LiH₃⁵⁺ as a tall trigonal pyramid: a lower bound from the local energy of a combination of Slater functions

An electron moves around these fixed nuclei, with positions (x, y, z) in bohr:
  1: charge 3 at (0, 0, 0.1)
  2: charge 1 at (0.46, 0, −0.9)
  3: charge 1 at (−0.23, 0.4, −0.9)
  4: charge 1 at (−0.23, −0.4, −0.9)
E is the ground-state energy. In atomic units, without the constant repulsion between the nuclei, H = −∇²/2 + V, where V is the sum over the nuclei of −(charge)/(distance from the nucleus). Write Δ for ∇².
A variational calculation with many Gaussians gives E ≈ −7.385 (computed). The task is to prove a lower bound without a basis set.

Terms that are alike share a coefficient, and are written as sums:
  Σ is over all the nuclei
  Σ_A is over nucleus 1
  Σ_B is over nuclei 2, 3 and 4
  Σ_K is over the pairs (2, 3), (2, 4) and (3, 4), 0.80 apart
  Σ_L is over the pairs (1, 2), (1, 3) and (1, 4), 1.1 apart
  Σ_T is over the triple (2, 3, 4)
Inside a sum, a, b and d are the electron's distances from the first, second and third nucleus. So |∇a| = 1 and Δa = 2/a, and c = ∇a·∇b is the cosine of the angle between the directions to the two nuclei. Also r² = x² + y² + z².

For a positive function P, which may have cusps but no kink across a surface, the local energy of φ = P is
  W = Hφ/φ = V − ΔP/(2P).
For any state ψ, integration by parts gives ⟨ψ|H − W|ψ⟩ = ∫|∇ψ − ψ∇φ/φ|²/2 ≥ 0, so E ≥ inf W (Barta's inequality). If P is a linear combination of fixed functions, W ≥ a given bound is one linear constraint on the coefficients for each point, so the best bound comes from linear programs, and needs no integrals. Only a few constraints are active. Adding a multiple of f to P changes W at the rate ((V − W)f − Δf/2)/P. The sum of these rates, weighted by the active constraints' Lagrange multipliers, is the rate at which the best bound starts to change, so it gives the coefficient's sign. The exception is an f that outgrows P far away, as a negative coefficient would then make P negative. Limits are for ε → 0⁺. Where W diverges, the constraint is that its leading coefficient is not negative, and the rates are those of that coefficient. The rates use the printed coefficients. Multipliers and optimized values are only computed. The multipliers add up to 1, apart from those where W diverges, and negligible ones are left out. “Proved” means that P > 0 and W ≥ the bound were verified for all configurations by interval arithmetic on boxes, with 1/r as a coordinate far away, and with each pole bounded through its coefficient. Proved bounds are rounded down, and the gaps and their percentages come from the bounds and E as printed.

Far away, W tends to −k²/2 if P falls off as exp(−kr), so the bound can only approach E if k ≤ √(−2E) ≈ 3.84. Start with equal orbitals on all the nuclei, P = Σ(exp(−3.6a)). At a nucleus, W has a pole with coefficient 3.6/P minus the charge. For one nucleus of each kind:
  nucleus 1: P ≈ 1.057, coefficient 0.406
  nucleus 2: P ≈ 1.132, coefficient 2.180
No pole is negative, and E ≥ −11 is proved, which leaves a gap of 3.6 to the computed E. W is lowest at (0, 0, −0.35), 0.45 from nucleus 1, which is constraint (1).

Each new term comes from a scan of simple ones, with exponents and constants sized from the variational calculation. Every candidate in turn is added, with all the coefficients roughly optimized, and is set aside if that fails or makes them very large. One of the rest is picked by how close its bound comes to the computed E, with a penalty for a long formula. The other candidates shown are sampled afterwards, favouring those that gain, but leaving out any that beat it or nearly tie. Pairs of the candidates shown are tried too, though some may be skipped. A pair is kept only if it looks clearly better than those tried that include the term picked and have no tiny coefficient. The search also tries dropping a term that it added earlier. These tries are reported only when they are adopted.

Round 1. About 80 candidates are tried for a term βf, including these:
  f = Σ_L(exp(−1.8a − 1.8b)), Δf = Σ_L((−3.6/a − 3.6/b + 6.48(1 + c)) exp(−1.8a − 1.8b)).
  f = Σ_L(exp(−3a − 3b)), Δf = Σ_L((−6/a − 6/b + 18 + 18c) exp(−3a − 3b)).
  f = Σ_L(exp(−3.6a − 1.8b)), Δf = Σ_L((−7.2/a − 3.6/b + 3.24(5 + 4c)) exp(−3.6a − 1.8b)).
  f = Σ_K((a − b)² exp(−1.8a − 1.8b)), Δf = Σ_K((4(a − b)/a − 3.6(a − b)²/a − 4(a − b)/b − 3.6(a − b)²/b + 4(1 − c) + 6.48(1 + c)(a − b)²) exp(−1.8a − 1.8b)).
  f = Σ_L(b² exp(−3.6a)), Δf = Σ_L((6 − 7.2b²/a + 12.96b² − 14.4bc) exp(−3.6a)). It outgrows P far away, so β ≥ 0.
  f = Σ_L(exp(−2.88a − 0.72b)), Δf = Σ_L((−5.76/a − 1.44/b + 0.5184(17 + 8c)) exp(−2.88a − 0.72b)).
  f = z² exp(−6√(0.2 + r²)), Δf = (2 + 36r²z²/(0.2 + r²) + 6r²z²/((0.2 + r²)√(0.2 + r²)) − 42z²/√(0.2 + r²)) exp(−6√(0.2 + r²)).
With all the coefficients optimized again:
  f | rate at (1) | best β | bound
  Σ_L(exp(−1.8a − 1.8b)) | 5.0 | 0.79 | −8.76
  Σ_L(exp(−3a − 3b)) | 1.9 | 1.6 | −9.40
  Σ_L(exp(−3.6a − 1.8b)) | 2.9 | 1.2 | −9.30
  Σ_K((a − b)² exp(−1.8a − 1.8b)) | −0.66 | −2.4 | −9.78
  Σ_L(b² exp(−3.6a)) | −8.6 | no gain (meaning under about 1% of what is left to gain)
  Σ_L(exp(−2.88a − 0.72b)) | 5.4 | 2.6 | −8.85
  z² exp(−6√(0.2 + r²)) | 0.19 | 6.0 | −10.13
Some of their pairs, including the one that looked best, as βf + γg:
  f | g | best β, γ | bound
  Σ_L(exp(−3a − 3b)) | Σ_L(exp(−3.6a − 1.8b)) | −0.68, 1.8 | −9.3
  Σ_K((a − b)² exp(−1.8a − 1.8b)) | Σ_L(exp(−2.88a − 0.72b)) | −1.3, 1.4 | −8.0
  Σ_L(exp(−2.88a − 0.72b)) | z² exp(−6√(0.2 + r²)) | 1.6, 30 | −8.5
  Σ_L(exp(−1.8a − 1.8b)) | Σ_L(exp(−2.88a − 0.72b)) | 0.75, 0.22 | −8.4
Keep Σ_K((a − b)² exp(−1.8a − 1.8b)) and Σ_L(exp(−2.88a − 0.72b)), so that P = Σ(exp(−3.6a)) + β Σ_K((a − b)² exp(−1.8a − 1.8b)) + γ Σ_L(exp(−2.88a − 0.72b)).
With γ = 1.44 and β = −1.3, E ≥ −8.01 is proved, which leaves a gap of 0.63.
At the optimum, the active constraints are:
  (1) (0.55, 0.01, −0.39), 0.52 from nucleus 2: multiplier 0.51
  (2) (0, 0, 0.33), 0.23 from nucleus 1: multiplier 0.49

Round 2. About 80 candidates are tried for a term δf, including these:
  f = Σ_B(exp(−6a)), Δf = Σ_B((36 − 12/a) exp(−6a)).
  f = Σ_L(exp(−1.8a − 3.6b)), Δf = Σ_L((−3.6/a − 7.2/b + 3.24(5 + 4c)) exp(−1.8a − 3.6b)).
  f = Σ_L(exp(−3.6a)/(0.5 + b)), Δf = Σ_L((−7.2/(a(0.5 + b)) + 12.96/(0.5 + b) − 2/(b(0.5 + b)²) + 7.2c/(0.5 + b)² + 2/(0.5 + b)³) exp(−3.6a)).
  f = Σ_L((a² − b²) exp(−6a)), Δf = Σ_L((−36a + 12b²/a + 36a² − 36b² + 24bc) exp(−6a)).
  f = Σ_K(exp(−3.6b)/(1 + a) + exp(−3.6a)/(1 + b)), Δf = Σ_K((−7.2/(a(1 + b)) + 12.96/(1 + b) − 2/(b(1 + b)²) + 7.2c/(1 + b)² + 2/(1 + b)³) exp(−3.6a) + (−7.2/(b(1 + a)) + 12.96/(1 + a) − 2/(a(1 + a)²) + 7.2c/(1 + a)² + 2/(1 + a)³) exp(−3.6b)).
  f = Σ_K(exp(−3.6b)/(0.5 + a) + exp(−3.6a)/(0.5 + b)), Δf = Σ_K((−7.2/(a(0.5 + b)) + 12.96/(0.5 + b) − 2/(b(0.5 + b)²) + 7.2c/(0.5 + b)² + 2/(0.5 + b)³) exp(−3.6a) + (−7.2/(b(0.5 + a)) + 12.96/(0.5 + a) − 2/(a(0.5 + a)²) + 7.2c/(0.5 + a)² + 2/(0.5 + a)³) exp(−3.6b)).
  f = Σ_K(exp(−3a − 3b)), Δf = Σ_K((−6/a − 6/b + 18 + 18c) exp(−3a − 3b)).
With all the coefficients optimized again:
  f | rates at (1), (2) | weighted sum | best δ | bound
  Σ_B(exp(−6a)) | −0.65, −0.018 | −0.34 | −0.22 | −7.93
  Σ_L(exp(−1.8a − 3.6b)) | 0.28, −0.14 | 0.074 | no gain
  Σ_L(exp(−3.6a)/(0.5 + b)) | −0.18, 0.055 | −0.065 | no gain
  Σ_L((a² − b²) exp(−6a)) | 0.71, −7.5 | −3.3 | −0.065 | −7.94
  Σ_K(exp(−3.6b)/(1 + a) + exp(−3.6a)/(1 + b)) | −0.54, −0.21 | −0.38 | −0.35 | −7.87
  Σ_K(exp(−3.6b)/(0.5 + a) + exp(−3.6a)/(0.5 + b)) | −1.0, −0.28 | −0.65 | −0.23 | −7.84
  Σ_K(exp(−3a − 3b)) | −0.27, −0.016 | −0.15 | −1.0 | −7.86
Keep Σ_K(exp(−3.6b)/(0.5 + a) + exp(−3.6a)/(0.5 + b)), so that P = Σ(exp(−3.6a)) + β Σ_K((a − b)² exp(−1.8a − 1.8b)) + γ Σ_L(exp(−2.88a − 0.72b)) + δ Σ_K(exp(−3.6b)/(0.5 + a) + exp(−3.6a)/(0.5 + b)).
With δ = −0.23, γ = 1.05 and β = −1.06, E ≥ −7.84 is proved, which leaves a gap of 0.46.
At the optimum, the active constraints are:
  (1) (0.41, 0, −0.44), 0.46 from nucleus 2: multiplier 0.49
  (2) (0, 0, 0.43), 0.33 from nucleus 1: multiplier 0.48
  (3) (0.3, 0, −0.84), 0.17 from nucleus 2: multiplier 0.03

Round 3. So far k = 3.6. Try other values in P = Σ(exp(−ka)) + β Σ_K((a − b)² exp(−0.5ka − 0.5kb)) + γ Σ_L(exp(−0.8ka − 0.2kb)) + δ Σ_K(exp(−kb)/(0.5 + a) + exp(−ka)/(0.5 + b)), optimizing the coefficients for each:
  k = 2.7: −13.62
  k = 3: −10.55
  k = 3.3: −8.41
  k = 3.6: −7.84
  k = 3.8: −8.16
So k stays at 3.6.

Round 4. About 80 candidates are tried for a term ηf, including these:
  f = z² exp(−6√(0.2 + r²)).
  f = Σ_K((a² − b²) exp(−6a) + (b² − a²) exp(−6b)), Δf = Σ_K((−36a + 12b²/a + 36a² − 36b² + 24bc) exp(−6a) + (12a²/b − 36b − 36a² + 24ac + 36b²) exp(−6b)).
  f = z exp(−6√(0.2 + r²)), Δf = (36r²z/(0.2 + r²) + 6r²z/((0.2 + r²)√(0.2 + r²)) − 30z/√(0.2 + r²)) exp(−6√(0.2 + r²)).
  f = Σ_L(ab exp(−3a − 3b)), Δf = Σ_L((2a/b + 2b/a − 6a(2 + c) − 6b(2 + c) + 2c + 18ab(1 + c)) exp(−3a − 3b)).
  f = Σ_K(exp(−1.8a − 1.8b)), Δf = Σ_K((−3.6/a − 3.6/b + 6.48(1 + c)) exp(−1.8a − 1.8b)).
  f = Σ_B(a² exp(−6a)), Δf = Σ_B((6 − 36a + 36a²) exp(−6a)).
With all the coefficients optimized again:
  f | rates at (1), (2), (3) | weighted sum | best η | bound
  z² exp(−6√(0.2 + r²)) | 0.034, 0.083, −0.0048 | 0.056 | 3.1 | −7.78
  Σ_K((a² − b²) exp(−6a) + (b² − a²) exp(−6b)) | 1.2, 0.0046, 4.5 | 0.73 | 0.076 | −7.80
  z exp(−6√(0.2 + r²)) | −0.048, 0.13, 0.027 | 0.040 | 1.5 | −7.81
  Σ_L(ab exp(−3a − 3b)) | 0.17, 0.0044, −0.16 | 0.081 | 2.0 | −7.74
  Σ_K(exp(−1.8a − 1.8b)) | −0.085, −0.17, 7.5 | 0.10 | 0.14 | −7.83
  Σ_B(a² exp(−6a)) | 0.12, −0.017, −0.51 | 0.035 | 0.26 | −7.83
Keep Σ_L(ab exp(−3a − 3b)), so that P = Σ(exp(−3.6a)) + β Σ_K((a − b)² exp(−1.8a − 1.8b)) + γ Σ_L(exp(−2.88a − 0.72b)) + δ Σ_K(exp(−3.6b)/(0.5 + a) + exp(−3.6a)/(0.5 + b)) + η Σ_L(ab exp(−3a − 3b)).
With η = 2, δ = −0.2, γ = 0.75 and β = −1.2, E ≥ −7.75 is proved, which leaves a gap of 0.37.

Round 5. About 80 candidates are tried for a term ζf, including these:
  f = Σ_B(a² exp(−3.6a)), Δf = Σ_B((6 − 21.6a + 12.96a²) exp(−3.6a)). It outgrows P far away, so ζ ≥ 0.
  f = Σ_B(exp(−3.6a)/(0.5 + a)), Δf = Σ_B((−7.2/(a(0.5 + a)) + 12.96/(0.5 + a) − 2/(a(0.5 + a)²) + 7.2/(0.5 + a)² + 2/(0.5 + a)³) exp(−3.6a)).
  f = Σ_L(exp(−1.8a − 1.8b)).
  f = Σ_L(b² exp(−3.6a)). It outgrows P far away, so ζ ≥ 0.
  f = Σ_B(exp(−3.6a)/(1 + a)), Δf = Σ_B((−7.2/(a(1 + a)) + 12.96/(1 + a) − 2/(a(1 + a)²) + 7.2/(1 + a)² + 2/(1 + a)³) exp(−3.6a)).
With all the coefficients optimized again:
  f | best ζ | bound
  Σ_B(a² exp(−3.6a)) | 0.11 | −7.71
  Σ_B(exp(−3.6a)/(0.5 + a)) | no gain
  Σ_L(exp(−1.8a − 1.8b)) | no gain
  Σ_L(b² exp(−3.6a)) | 0.087 | −7.62
  Σ_B(exp(−3.6a)/(1 + a)) | −0.35 | −7.73
Keep Σ_L(b² exp(−3.6a)), so that P = Σ(exp(−3.6a)) + β Σ_K((a − b)² exp(−1.8a − 1.8b)) + γ Σ_L(exp(−2.88a − 0.72b)) + δ Σ_K(exp(−3.6b)/(0.5 + a) + exp(−3.6a)/(0.5 + b)) + η Σ_L(ab exp(−3a − 3b)) + ζ Σ_L(b² exp(−3.6a)).
With ζ = 0.09, η = 3.2, δ = −0.17, γ = 1.5 and β = −1.1, E ≥ −7.63 is proved, which leaves a gap of 0.25.
At the optimum, the active constraints are:
  (1) (−0.96, 0, −0.29), 1.0 from nuclei 1, 3 and 4: multiplier 0.86
  (2) (0.35, 0, −0.69), 0.24 from nucleus 2: multiplier 0.12
  (3) (0, 0, 0.04), 0.060 from nucleus 1: multiplier 0.02

Round 6. About 70 candidates are tried for a term κf, including these:
  f = Σ_L(a² exp(−3.6b)), Δf = Σ_L((6 − 7.2a²/b + 12.96a² − 14.4ac) exp(−3.6b)).
  f = Σ_L((b − a) exp(−3.6b)), Δf = Σ_L((−2/a + 2/b − 14.4 + 7.2a/b − 12.96a + 12.96b + 7.2c) exp(−3.6b)).
  f = Σ_B(a² exp(−3.6a)).
  f = r² exp(−3.6√(0.5 + r²)), Δf = (6 + 12.96r⁴/(0.5 + r²) + 3.6r⁴/((0.5 + r²)√(0.5 + r²)) − 25.2r²/√(0.5 + r²)) exp(−3.6√(0.5 + r²)).
  f = Σ_L((a + b) exp(−1.8a − 1.8b)), Δf = Σ_L((2/a − 3.6(a + b)/a + 2/b − 3.6(a + b)/b − 7.2(1 + c) + 6.48(1 + c)(a + b)) exp(−1.8a − 1.8b)).
  f = Σ_L(b exp(−3.6a)), Δf = Σ_L((2/b − 7.2b/a + 12.96b − 7.2c) exp(−3.6a)).
  f = Σ_T((a + b + d) exp(−1.2a − 1.2b − 1.2d)).
With all the coefficients optimized again:
  f | rates at (1), (2), (3) | weighted sum | best κ | bound
  Σ_L(a² exp(−3.6b)) | −0.18, −4.4, −0.085 | −0.68 | no gain
  Σ_L((b − a) exp(−3.6b)) | 0.55, 1.1, −0.60 | 0.59 | 0.31 | −7.560
  Σ_B(a² exp(−3.6a)) | 1.0, −0.64, −1.2 | 0.76 | 0.092 | −7.583
  r² exp(−3.6√(0.5 + r²)) | 0.27, −0.0060, −0.082 | 0.23 | 0.27 | −7.574
  Σ_L((a + b) exp(−1.8a − 1.8b)) | 1.6, 0.20, −4.6 | 1.3 | 0.053 | −7.572
  Σ_L(b exp(−3.6a)) | −0.0068, −1.3, 3.7 | −0.088 | no gain
  Σ_T((a + b + d) exp(−1.2a − 1.2b − 1.2d)) | 0.38, 0.46, −1.1 | 0.36 | 0.23 | −7.583
Keep Σ_L((b − a) exp(−3.6b)), so that P = Σ(exp(−3.6a)) + β Σ_K((a − b)² exp(−1.8a − 1.8b)) + γ Σ_L(exp(−2.88a − 0.72b)) + δ Σ_K(exp(−3.6b)/(0.5 + a) + exp(−3.6a)/(0.5 + b)) + η Σ_L(ab exp(−3a − 3b)) + ζ Σ_L(b² exp(−3.6a)) + κ Σ_L((b − a) exp(−3.6b)).
With κ = 0.3, ζ = 0.14, η = 2.8, δ = −0.1, γ = 2.16 and β = −0.6, E ≥ −7.565 is proved, which leaves a gap of 0.18.

Round 7. About 70 candidates are tried for a term νf, including these:
  f = Σ_K(ab exp(−3a − 3b)), Δf = Σ_K((2a/b + 2b/a − 6a(2 + c) − 6b(2 + c) + 2c + 18ab(1 + c)) exp(−3a − 3b)).
  f = Σ_T(exp(−1.2a − 1.2b − 1.2d)).
  f = Σ_A(a² exp(−3.6a)), Δf = Σ_A((6 − 21.6a + 12.96a²) exp(−3.6a)).
  f = Σ_T((a + b + d) exp(−1.2a − 1.2b − 1.2d)).
  f = Σ_K((a + b)² exp(−1.8a − 1.8b)), Δf = Σ_K((4(a + b)/a − 3.6(a + b)²/a + 4(a + b)/b − 3.6(a + b)²/b + 4(1 + c) − 14.4(1 + c)(a + b) + 6.48(1 + c)(a + b)²) exp(−1.8a − 1.8b)).
  f = Σ_L((a + b) exp(−1.8a − 1.8b)).
  f = Σ_L(exp(−1.8a − 1.8b)).
With all the coefficients optimized again:
  f | best ν | bound
  Σ_K(ab exp(−3a − 3b)) | −2.1 | −7.509
  Σ_T(exp(−1.2a − 1.2b − 1.2d)) | no gain
  Σ_A(a² exp(−3.6a)) | 0.10 | −7.554
  Σ_T((a + b + d) exp(−1.2a − 1.2b − 1.2d)) | 0.16 | −7.554
  Σ_K((a + b)² exp(−1.8a − 1.8b)) | 0.043 | −7.546
  Σ_L((a + b) exp(−1.8a − 1.8b)) | 0.090 | −7.542
  Σ_L(exp(−1.8a − 1.8b)) | no gain
Keep Σ_K(ab exp(−3a − 3b)), so that P = Σ(exp(−3.6a)) + β Σ_K((a − b)² exp(−1.8a − 1.8b)) + γ Σ_L(exp(−2.88a − 0.72b)) + δ Σ_K(exp(−3.6b)/(0.5 + a) + exp(−3.6a)/(0.5 + b)) + η Σ_L(ab exp(−3a − 3b)) + ζ Σ_L(b² exp(−3.6a)) + κ Σ_L((b − a) exp(−3.6b)) + ν Σ_K(ab exp(−3a − 3b)).
With ν = −2.1, κ = 0.13, ζ = 0.07, η = 3.2, δ = −0.18, γ = 1.39 and β = −1.03, E ≥ −7.511 is proved, which leaves a gap of 0.13.

In all, P = Σ(exp(−3.6a)) − 1.03 Σ_K((a − b)² exp(−1.8a − 1.8b)) + 1.39 Σ_L(exp(−2.88a − 0.72b)) − 0.18 Σ_K(exp(−3.6b)/(0.5 + a) + exp(−3.6a)/(0.5 + b)) + 3.2 Σ_L(ab exp(−3a − 3b)) + 0.07 Σ_L(b² exp(−3.6a)) + 0.13 Σ_L((b − a) exp(−3.6b)) − 2.1 Σ_K(ab exp(−3a − 3b))
gives E ≥ −7.511. The gap is 1.7% of the binding energy, −E.